Exact dimer ground states of a spin-½ chain with one dimer and a lone spin per cell

Each cell n ∈ ℤ has spins aₙ, bₙ and cₙ of length ½ (ħ = 1), in that order. With Tₙ = aₙ + bₙ,

H = D + λV, D = Σₙ 0.5 Tₙ², V = Σₙ [cₙ·Tₙ₊₁ + 2 aₙ₊₁·Tₙ].

Singlets on these dimers have energy 0. Bracket the range −λ₋ ≤ λ ≤ λ₊ in which no state is lower.

Bounds are rounded outwards (lower ones down, upper ones up), but values after ≈ are rounded to the nearest. Percentages come from the printed bounds.

If C is a spin, or a sum of spins, outside a dimer of total spin T, and has length at most ℓ, then −r T²/2 ≤ C·T ≤ ℓ T²/2, with r = 1 for ℓ = ½ and ℓ + 1 otherwise, the triplet being the worst case. H ≥ 0 as long as each dimer's term in D pays for its terms in λV.

For λ > 0, the terms of V, grouped by dimer, obey (cₙ₋₁ + aₙ₊₁)·Tₙ + aₙ₊₁·Tₙ ≥ −(2 + 1) Tₙ²/2, so λ₊ ≥ 1/3. H is also the sum of the translates of

0.15 T₁² + 0.35 T₂² + λ[c₁·T₂ + 1.1 a₂·T₁ + 0.9 a₃·T₂],

which on a₁…a₃ first turns negative at |λ| = 0.3680 for total spin ½, 0.3680 for 3/2 and 0.5984 for 5/2 (and no sooner for any other), so λ₊ ≥ 0.368.

Any state with ⟨λV⟩ < 0 wins once |λ| > ⟨D⟩/|⟨V⟩|. Trial states that gained little or nothing are left out. As a product state that repeats every two cells, couple c₁ + a₃ (spin 1) with b₂ to total spin ½, pointing up, so that, for example, ⟨c₁·b₂⟩ = −1/2, ⟨cᶻ₁⟩ = 1/3 and ⟨bᶻ₂⟩ = −1/6; likewise c₂ + a₄ with b₃, pointing down. Per cell this has ⟨D⟩ = 29/36 and ⟨V⟩ = −11/6, so λ₊ ≤ 29/66 ≈ 0.4394. The best state of a finite run, with singlets and unpolarized lone spins elsewhere, gives λ₊ ≤ 0.4127 on c₁…b₄ (total spin ½) and 0.4059 on c₁…b₅ (1). Matrix-product states of bond dimension χ give λ₊ ≤ 0.8471/2.0930 ≤ 0.4048 (χ = 4), 0.7823/1.9890 ≤ 0.3934 (χ = 8) and 0.7496/1.9178 ≤ 0.3909 (χ = 16). Sharing each term among its copies in a cluster, equally or optimally, gives these lower bounds on λ₊:

best cluster tried of each length | equal shares | optimized | short of 0.3909 by | time
c₁…a₃ | 0.333 | 0.333 | 15% | 0.02 s
b₁…a₃ | 0.333 | 0.333 | 15% | 0.02 s
a₁…a₃ | 0.2499 | 0.368 | 5.9% | 0.03 s
c₁…a₄ | 0.333 | 0.369 | 5.6% | 0.05 s
b₁…a₄ | 0.333 | 0.369 | 5.6% | 0.06 s
a₁…a₄ | 0.285 | 0.3769 | 3.6% | 0.1 s
c₁…a₅ | 0.333 | 0.377 | 3.6% | 0.5 s
c₁…b₅ | 0.333 | 0.377 | 3.6% | 3 s

So 0.377 ≤ λ₊ ≤ 0.3909. The lower bound comes from the row c₁…a₅, and the upper from the state with χ = 16, by separate certificates that are not printed.

For λ < 0, the terms of −V, grouped by dimer, obey −(cₙ₋₁ + aₙ₊₁)·Tₙ − aₙ₊₁·Tₙ ≥ −(1 + 1/2) Tₙ²/2, so λ₋ ≥ 2/3.

As a product state that repeats every cell, point a₁, b₁, c₁ up. Per cell this has ⟨D⟩ = 1 and ⟨V⟩ = 3/2, so λ₋ ≤ 2/3. So λ₋ = 2/3 exactly.